Quantum Max Cut on a triangulated polyhedron with 11 vertices

On 11 qubits, hᵢⱼ = (1 − SWAPᵢⱼ)/2 projects on a singlet. Bound the top eigenvalue λ of Σ hᵢⱼ over the 27 edges 1–2, 1–3, 1–9, 1–11, 2–3, 2–6, 2–11, 3–4, 3–5, 3–6, 3–9, 4–5, 4–8, 4–9, 5–6, 5–8, 6–7, 6–8, 6–11, 7–8, 7–10, 7–11, 8–9, 8–10, 9–10, 9–11, 10–11.

Bounds are rounded outwards (lower ones down, upper ones up). Percentages come from the printed bounds, and the share of λ that the matching achieves is rounded down.

Any state's score bounds λ from below. A maximum cut, {1,3,4,6,8,10,11} | {2,5,7,9}, misses 1–3, 1–11, 3–4, 3–6, 4–8, 6–8, 6–11, 8–10, 10–11, and scores 18/2 as a product state. Singlets on the matching 1–11, 2–6, 3–5, 4–8, 7–10 leave 1/4 on the other edges, and score 5 + 22/4 = 10.5.

From above, a star of d edges has Σh ≤ (d+1)/2, so the positive parts of 2⟨h⟩ − 1 form a fractional matching. Its dual, yᵢ + yⱼ ≥ 1 with y = 1/2 on every vertex, gives λ ≤ (27 + 5.5)/2 = 16.25.

Squares of Hermitian operators are nonnegative, and expand by h² = h and {hᵢⱼ, hᵢₖ} = (hᵢⱼ + hᵢₖ − hⱼₖ)/2. Images are under the 12 symmetries generated by (3 11)(4 10)(5 7), (1 2)(4 5)(6 9)(7 10) and (1 4)(2 5)(8 11).
  (3 − 2(h₁,₂ + h₁,₃ + h₂,₃))² = 9 − 6(h₁,₂ + h₁,₃ + h₂,₃), weight 1, 6 images
  (3 − 2(h₁,₃ + h₁,₉ + h₃,₉))² = 9 − 6(h₁,₃ + h₁,₉ + h₃,₉), weight 1, 12 images
The weighted sum is ≥ 0, with constant 6×9 + 12×9 = 162. Each coefficient of −h should reach 12:
  1–2, 4–5, 7–10: 2×6 = 12
  12 edges like 1–3: 2×6 = 12
  1–9, 2–6, 4–9, 5–6, 6–7, 9–10: 2×6 = 12
  3–6, 3–9, 6–8, 6–11, 8–9, 9–11: 2×6 = 12
So λ ≤ 162/12 = 13.5.

Diagonalization certifies 12.3116 ≤ λ ≤ 12.3117. Measured from the lower end, the stars are 32% off and these squares 9.7%. At level k of a hierarchy, a semidefinite program finds the best sum of squares of degree-k polynomials in Paulis or swaps:
  Pauli level 1 (10 moments): λ ≤ 16.8751, 37% off
  swap level 1 (116 moments): λ ≤ 12.6609, 2.8% off
  Pauli level 2 (116 moments, 0.1 s): λ ≤ 12.5701, 2.1% off

Uncertified ⟨h⟩ at swap level 1 (in brackets, the top eigenstate), for one edge of each symmetry class: 0.57 (0.42) on 1–2, 0.45 (0.48) on 1–3, 0.52 (0.50) on 1–9, 0.40 (0.38) on 3–6. The relaxation puts 17.779 on the 55 pairs within {1…11}, where a total spin ≥ 1/2 allows (11 − 1)(11 + 3)/8 = 17.5. That constraint alone gives 12.5919, closing 20% of the gap.

Total spin 11/2 scores 0. For each lower total spin S, the top eigenvalue, and its bound from swap level 1 with ⟨hS²⟩ = S(S+1)⟨h⟩ imposed:
  S = 9/2, irrep [10,1], dimension 11 − 1 = 10: x/2 ≈ 4.309, where x² − 15x + 55 = 0; bound 4.310
  S = 7/2, irrep [9,2], dimension 55 − 11 = 44: 7.783; bound 7.882
  S = 5/2, irrep [8,3], dimension 165 − 55 = 110: 10.490; bound 10.548
  S = 3/2, irrep [7,4], dimension 330 − 165 = 165: 11.586; bound 11.900
  S = 1/2, irrep [6,5], dimension 462 − 330 = 132: 12.312; bound 12.585
Only S = 1/2 has a bound reaching λ.

By the printed squares alone, the matching achieves 10.5/13.5 ≥ 77.7% of λ.